Weighted clusters for the spin-1/2 XXZ model on the J₁–J₂ square lattice, J = (1, 0.5), Δ = 2

Spins 1/2 sit on the infinite J₁–J₂ square lattice. Its 2D cell has one site (A), and A(1,0) is A shifted by (1,0) cells. Each cell's four bonds form two symmetry classes:
class 1, J₁ = 1: A–A(1,0), A–A(0,1) (first neighbours, making a connected net)
class 2, J₂ = 0.5: A–A(1,1), A–A(1,−1) (second neighbours, making separate nets)
H = Σ J (SˣᵢSˣⱼ + SʸᵢSʸⱼ + Δ SᶻᵢSᶻⱼ) counts each bond once, with Δ = 2 and ħ = 1. Bound the ground-state energy per site, e.

Bounds are rounded outwards (lower ones down, upper ones up), and a tiny safety margin can shift even round values. Unless stated otherwise, gaps and percentages come from the printed numbers.

Let t₁, t₂ be the means of ⟨SˣSˣ + SʸSʸ⟩ over each class and z₁, z₂ those of ⟨SᶻSᶻ⟩ over each class. Then e = 2t₁ + t₂ + 4z₁ + 2z₂. One bond splits by its total Sᶻ, with levels −1, 0, 0.5 in class 1; −0.5, 0, 0.25 in class 2. Term by term, e ≥ −2 × 1 − 2 × 0.5 = −3.0000.

Any state bounds e from above. These repeat a unit along the given cell vectors, perhaps with commuting or disjoint gates on top, so that interval arithmetic can evaluate them on the infinite lattice.
optimized unit | repeated by | e ≤
two unentangled spins | (1,1) (1,−1) | −0.5 + 10⁻⁶
two spins with 8 commuting gates exp(−iθSᶻSᶻ), one a bond, in local axes | (1,1) (1,−1) | −0.6374
one 16-site cluster | (4,0) (0,4) | −0.6419
one 16-site cluster joined by three 4-site gates | (4,0) (0,4) | −0.6657

For Anderson's cluster bound, spread one cell's total couplings, 2 for t₁, 1 for t₂, 4 for z₁ and 2 for z₂, over the matching terms in a cluster, to make an operator W. Averaged over its symmetry copies, ⟨W⟩ = e in the ground state, so e ≥ λ for its lowest eigenvalue λ. The weights can be tuned, and other terms added with weights that cancel over equivalent places, since neither changes that average. These are six of 50 clusters tried with tuned weights, each the best trade-off of bound and simplicity in its size range, except V, picked as a weaker contrast:
I, a triangle: A, A(1,0), A(0,−1)
II, a tetrahedron with three of its twelve neighbours: A, A(1,0), A(0,−1), A(1,−1), A(−1,−2), A(−1,−1), A(0,−2)
III, A with its eight neighbours: A, A(1,0), A(−1,0), A(0,1), A(0,−1), A(1,1), A(1,−1), A(−1,1), A(−1,−1)
IV, A with its eight neighbours and two further sites: A, A(−1,0), A(1,0), A(0,1), A(0,−1), A(−1,1), A(−1,−1), A(1,1), A(1,−1), A(0,2), A(0,−2)
V, a class-2 square with eight of its 17 neighbours: A, A(1,1), A(2,0), A(1,−1), A(0,1), A(0,−1), A(2,1), A(2,−1), A(−1,0), A(3,0), A(1,2), A(1,−2)
VI, A with its eight neighbours and four further sites: A, A(1,0), A(−1,0), A(0,1), A(0,−1), A(1,1), A(1,−1), A(−1,1), A(−1,−1), A(2,0), A(−2,0), A(0,2), A(0,−2)

The table has certified lower bounds on e, with the number of free weights in brackets. The gap is from a row's best bound to the best trial state's energy, relative to that energy's magnitude, 0.6657.
cluster | sites | bonds by class | equal weights | tuned weights | added pair terms | added four-site terms | gap | seconds
I | 3 | 2+1 | −1.0001 | none free | none free | not run | 50% | <0.1
II | 7 | 8+6 | −0.9022 | −0.7577 (6) | none free | −0.7536 (15) | 13% | 0.5
III | 9 | 12+8 | −0.8240 | −0.7364 (4) | −0.7358 (6) | −0.7279 (38) | 9.3% | 1
IV | 11 | 14+12 | −0.8551 | −0.7259 (12) | −0.7221 (24) | not run | 8.5% | 3
V | 12 | 12+12 | −0.9308 | −0.8944 (4) | −0.8618 (10) | not run | 29% | 2
VI | 13 | 16+16 | −0.7953 | −0.7184 (8) | −0.7147 (16) | not run | 7.4% | 4
On VI, tuned weights close 59% of the gap from −0.7953 and added pair terms 2.9%. The 11 sites of IV beat the 12 of V by 0.1397.

Number the sites of IV from 1 to 11. Each row's terms share its weight evenly.
for | terms | equal weight | mean in a ground state of that W | tuned weight
t₁ | 1–2, 1–3 | 2/7 | −0.007 | 0.617
t₁ | 1–4, 1–5 | 2/7 | −0.230 | 0.679
t₁ | 2–6, 2–7, 3–8, 3–9 | 4/7 | −0.276 | 0.186
t₁ | 4–6, 4–8, 5–7, 5–9 | 4/7 | −0.033 | 0.368
t₁ | 4–10, 5–11 | 2/7 | −0.276 | 0.15
t₂ | 1–6, 1–7, 1–8, 1–9 | 1/3 | −0.043 | 0.596
t₂ | 2–4, 2–5, 3–4, 3–5 | 1/3 | −0.014 | 0.368
t₂ | 6–10, 7–11, 8–10, 9–11 | 1/3 | −0.105 | 0.036
z₁ | 1–2, 1–3 | 4/7 | 0.037 | 1.161
z₁ | 1–4, 1–5 | 4/7 | −0.155 | 1.382
z₁ | 2–6, 2–7, 3–8, 3–9 | 8/7 | −0.185 | 0.555
z₁ | 4–6, 4–8, 5–7, 5–9 | 8/7 | 0.025 | 0.79
z₁ | 4–10, 5–11 | 4/7 | −0.165 | 0.112
z₂ | 1–6, 1–7, 1–8, 1–9 | 2/3 | −0.063 | 1.088
z₂ | 2–4, 2–5, 3–4, 3–5 | 2/3 | −0.040 | 0.845
z₂ | 6–10, 7–11, 8–10, 9–11 | 2/3 | −0.099 | 0.067
Equal weights let z₁ be −0.185 on 2–6 but 0.037 on the equivalent 1–2. Tuning gives these two terms the weights 0.14 and 0.58, and both means become −0.108 in a mixture of the tuned W's lowest states. For total Sᶻ = 1/2, 3/2, 5/2, 7/2, 9/2, W's lowest levels are −0.7258, −0.7235, −0.7217, −0.6061, −0.4087, and no other sector goes below the least of them. With these rounded weights, interval Cholesky factorization proves W ≥ −0.7259, so e ≥ −0.7259.

That optimum still tells apart operators that the lattice makes equivalent. Added terms equalize the sets (a), (b) and (c) in turn, each the best of up to four tried, using ten of the twelve further free weights.
set | added terms | mean just before its turn | weight
(a) | SˣSˣ + SʸSʸ on 1–10, 1–11 | 0.045 | 0.009
(a) | SˣSˣ + SʸSʸ on 2–3 | 0.055 | 0.011
(a) | SˣSˣ + SʸSʸ on 4–5 | 0.040 | −0.056
(a) | SˣSˣ + SʸSʸ on 6–7, 8–9 | 0.021 | −0.005
(a) | SˣSˣ + SʸSʸ on 6–8, 7–9 | 0.072 | 0.041
(b) | Sᶻ₁Sᶻ₁₀, Sᶻ₁Sᶻ₁₁ | 0.053 | −0.063
(b) | Sᶻ₂Sᶻ₃ | 0.084 | 0.126
(b) | Sᶻ₄Sᶻ₅ | 0.028 | −0.137
(b) | Sᶻ₆Sᶻ₇, Sᶻ₈Sᶻ₉ | 0.010 | −0.068
(b) | Sᶻ₆Sᶻ₈, Sᶻ₇Sᶻ₉ | 0.095 | 0.142
(c) | Sᶻ₂Sᶻ₈, Sᶻ₂Sᶻ₉, Sᶻ₃Sᶻ₆, Sᶻ₃Sᶻ₇ | 0.031 | 0.243
(c) | Sᶻ₂Sᶻ₁₀, Sᶻ₂Sᶻ₁₁, Sᶻ₃Sᶻ₁₀, Sᶻ₃Sᶻ₁₁ | 0.015 | −0.055
(c) | Sᶻ₄Sᶻ₉, Sᶻ₅Sᶻ₈, Sᶻ₅Sᶻ₆, Sᶻ₄Sᶻ₇ | 0.019 | −0.188
The 16 earlier weights are now 0.495, 0.682, 0.167, 0.427, 0.229, 0.558, 0.375, 0.067, 1.186, 1.316, 0.377, 1.068, 0.053, 1.111, 0.863, 0.026. With this rounding, W ≥ −0.7227, so e ≥ −0.7227, a gain of 0.0032. With unrounded weights, the three steps bring 20%, 24% and 56% of the gain. The table's −0.7221 comes from a separate certificate, with all 24 free weights tuned to seven decimals.

The best lower bound is the table's entry for VI with added pair terms, whose certificate isn't printed. So −0.7147 ≤ e ≤ −0.6657, which is 0.1657 to 0.2147 below the unentangled state's −0.5. Diagonalizing 16 sites with periods (4,0) (0,4) gives an uncertified −0.7156, which the lower bound rules out for the infinite lattice.
uncertified mean | optimum of cluster VI | best trial state | difference × coefficient in e
t₁ | −0.1625 | −0.1570 | 0.0110
t₂ | 0.0035 | 0.0454 | 0.0419
z₁ | −0.1020 | −0.1696 | −0.2704
z₂ | 0.0074 | 0.1407 | 0.2666
The last column adds up to 0.0491, which differs from cluster VI's gap of 0.0490 owing to rounding.

Retuning cluster IV, without added terms, at other values of Δ gives these bounds, beside its uncertified means:
Δ | e ≥ | t₁ | t₂ | z₁ | z₂
0.5 | −0.4500 | −0.20 | 0.02 | −0.09 | 0.01
1 | −0.5355 | −0.19 | 0.03 | −0.10 | 0.01
1.5 | −0.6280 | −0.18 | 0.02 | −0.10 | 0.01
2.5 | −0.8281 | −0.16 | 0.01 | −0.11 | 0.01
3 | −0.9339 | −0.15 | 0.01 | −0.11 | 0.01
4 | −1.1536 | −0.13 | −0.0003 | −0.11 | 0.005
Used as a trial state at another Δ, the original ground state has energy e + (2z₁ + z₂)(Δ − 2), which can't be below that row's bound. Since e ≤ −0.6657, Δ = 4 gives 2z₁ + z₂ ≥ (−1.1536 + 0.6657)/2 ≥ −0.244 and Δ = 0.5 gives 2z₁ + z₂ ≤ (−0.4500 + 0.6657)/(−1.5) ≤ −0.143.